Weighted clusters for a Kitaev–Heisenberg–Γ-type model on a three-coordinated hexagonal net, K = (−1, −1), J = 0.2, Γ = −0.3

Spins 1/2 with Pauli matrices σ = (X, Y, Z) sit on an infinite three-coordinated hexagonal net. Its 3D cell has twelve sites (A1 to A12), and A5(−1,−1,0) is A5 shifted by (−1,−1,0) cells. Each cell's 18 bonds form two symmetry classes:
class 1, K₁ = −1: x-bonds A1–A5(−1,−1,0), A2–A6(0,−1,0), A3–A4, A7–A12, A8–A10, A9–A11 (making dimers)
class 2, K₂ = −1: y-bonds A1–A2, A3–A7, A4–A5, A6–A10, A8–A9, A11–A12(−1,0,1); z-bonds A1–A3, A2–A8, A4–A12(0,1,0), A5–A6, A7–A9(0,0,−1), A10–A11(1,1,0) (making chains)
H = Σ K σᵞᵢσᵞⱼ + J Σ σᵢ·σⱼ + Γ Σ (σᵅᵢσᵝⱼ + σᵝᵢσᵅⱼ) counts each bond once, with J = 0.2 and Γ = −0.3. Here γ is the bond's own axis, and α and β are the other two. Bound the ground-state energy per site, e.

Bounds are rounded outwards (lower ones down, upper ones up). Gaps and percentages come from the printed numbers.

Let k₁, k₂ be the means of ⟨σᵞσᵞ⟩ over each class, c₁, c₂ those of ⟨σ·σ⟩ over each class and g₁, g₂ those of ⟨σᵅσᵝ + σᵝσᵅ⟩ over each class. Then e = −0.5 k₁ − k₂ + 0.1 c₁ + 0.2 c₂ − 0.15 g₁ − 0.3 g₂. A symmetry that permutes the bonds' axes permutes X, Y and Z with them, by a rotation that includes time reversal if the permutation is odd. One bond is diagonal in Bell states, with levels 0.4, 1.2, −0.2, −1.4. Term by term, e ≥ −(3/2) × 1.4 = −2.1000.

Any state bounds e from above. These repeat a unit along the given cell vectors, perhaps with commuting or disjoint gates on top, so that interval arithmetic can evaluate them on the infinite lattice.
optimized unit | repeated by | e ≤
twelve unentangled spins | (1,0,0) (0,1,0) (0,0,1) | −0.8 + 10⁻⁶
twelve spins with 18 commuting gates exp(−iθSᶻSᶻ), one a bond, in local axes | (1,0,0) (0,1,0) (0,0,1) | −1.0180
two 12-site clusters | (1,2,0) (1,0,0) (0,0,1) | −0.9720
one 12-site cluster joined by three 4-site gates | (1,0,0) (0,1,0) (0,0,1) | −1.0424

For Anderson's cluster bound, spread one cell's total couplings, −6 for k₁, −12 for k₂, 1.2 for c₁, 2.4 for c₂, −1.8 for g₁ and −3.6 for g₂, over the matching terms in a cluster, to make an operator W. Averaged over its symmetry copies, ⟨W⟩ = 12e in the ground state, so e ≥ λ/12 for its lowest eigenvalue λ. The weights can be tuned, and other terms added with weights that cancel over equivalent places, since neither changes that average. These are four of 26 clusters tried with tuned weights, each the best trade-off of bound and simplicity in its size range, except III, picked as a weaker contrast:
I, a class-1 bond with its four neighbours: A1, A5(−1,−1,0), A2, A3, A4(−1,−1,0), A6(−1,−1,0)
II, A1 with its three neighbours and four further sites: A1, A5(−1,−1,0), A2, A3, A7, A8, A4, A6(0,−1,0)
III, an octagon: A1, A2, A8, A10, A6, A5, A4, A3
IV, A1 with its three neighbours and six further sites: A1, A5(−1,−1,0), A2, A3, A7, A8, A4, A6(0,−1,0), A4(−1,−1,0), A6(−1,−1,0)

The table has certified lower bounds on e, with the number of free weights in brackets. The gap is from a row's best bound to the best trial state's energy, relative to that energy's magnitude, 1.0424.
cluster | sites | bonds by class | equal weights | tuned weights | added pair terms | added four-site terms | gap | seconds
I | 6 | 1+4 | −1.1962 | none free | −1.1923 (3) | none free | 14% | 0.1
II | 8 | 3+4 | −1.2044 | −1.1600 (6) | −1.1374 (71) | not run | 9.1% | 4
III | 8 | 2+6 | −1.3266 | −1.3095 (3) | −1.2950 (16) | not run | 24% | 0.3
IV | 10 | 3+6 | −1.1830 | −1.1328 (9) | not run | not run | 8.7% | 3
On IV, tuned weights close 36% of the gap from −1.1830. The 6 sites of I beat the 8 of III by 0.1027.

Number the sites of IV from 1 to 10. Each row's terms share its weight evenly.
for | terms | equal weight | mean in a ground state of that W | tuned weight
k₁ | 1–2 | −2 | 0.425 | −4
k₁ | 3–8, 4–7 | −4 | 0.617 | −2
k₂ | 1–3, 1–4 | −4 | 0.425 | −8
k₂ | 2–9, 2–10 | −4 | 0.617 | −2
k₂ | 3–6, 4–5 | −4 | 0.617 | −2
c₁ | 1–2 | 0.4 | 0.251 | 1
c₁ | 3–8, 4–7 | 0.8 | 0.442 | 0.2
c₂ | 1–3, 1–4 | 0.8 | 0.251 | 2
c₂ | 2–9, 2–10 | 0.8 | 0.442 | 0.2
c₂ | 3–6, 4–5 | 0.8 | 0.442 | 0.2
g₁ | 1–2 | −0.6 | 0.806 | −1.1
g₁ | 3–8, 4–7 | −1.2 | 1.154 | −0.7
g₂ | 1–3, 1–4 | −1.2 | 0.806 | −2.2
g₂ | 2–9, 2–10 | −1.2 | 1.154 | −0.7
g₂ | 3–6, 4–5 | −1.2 | 1.154 | −0.7
Equal weights let k₂ be 0.425 on 1–3 but 0.617 on the equivalent 2–9. Tuning gives these two terms the weights −4.0 and −1.0, and both means become 0.530 in a mixture of the tuned W's lowest states. With these rounded weights, interval Cholesky factorization proves W ≥ −13.5939, so e ≥ −1.1329. The table's −1.1328 comes from a separate certificate, with the weights tuned to seven decimals.

The best lower bound is the table's entry for IV with tuned weights, whose certificate isn't printed. So −1.1328 ≤ e ≤ −1.0424, which is 0.2424 to 0.3328 below the unentangled state's −0.8. Diagonalizing 12 sites with periods (1,0,0) (0,1,0) (0,0,1) gives an uncertified −1.1149.
uncertified mean | optimum of cluster IV | best trial state | difference × coefficient in e
k₁ | 0.5295 | 0.4726 | 0.0285
k₂ | 0.5297 | 0.4820 | 0.0477
c₁ | 0.3538 | 0.3136 | −0.0040
c₂ | 0.3541 | 0.3259 | −0.0056
g₁ | 0.9881 | 0.9274 | 0.0091
g₂ | 0.9878 | 0.9388 | 0.0147
The last column adds up to 0.0904, which is cluster IV's gap.

Retuning cluster II, without added terms, at other values of Γ gives these bounds, beside some of its uncertified means:
Γ | e ≥ | g₁ | g₂
−0.9 | −2.1013 | 1.10 | 1.04
−0.7 | −1.7839 | 1.09 | 1.04
−0.5 | −1.4693 | 1.07 | 1.03
−0.1 | −0.8625 | 0.92 | 0.96
0.1 | −0.8445 | −1.09 | −0.86
0.5 | −1.4518 | −1.13 | −1.00
Used as a trial state at another Γ, the original ground state has energy e + (0.5 g₁ + g₂)(Γ + 0.3), which can't be below that row's bound. Since e ≤ −1.0424, Γ = −0.1 gives 0.5 g₁ + g₂ ≥ (−0.8625 + 1.0424)/0.2 ≥ 0.899 and Γ = −0.9 gives 0.5 g₁ + g₂ ≤ (−2.1013 + 1.0424)/(−0.6) ≤ 1.765.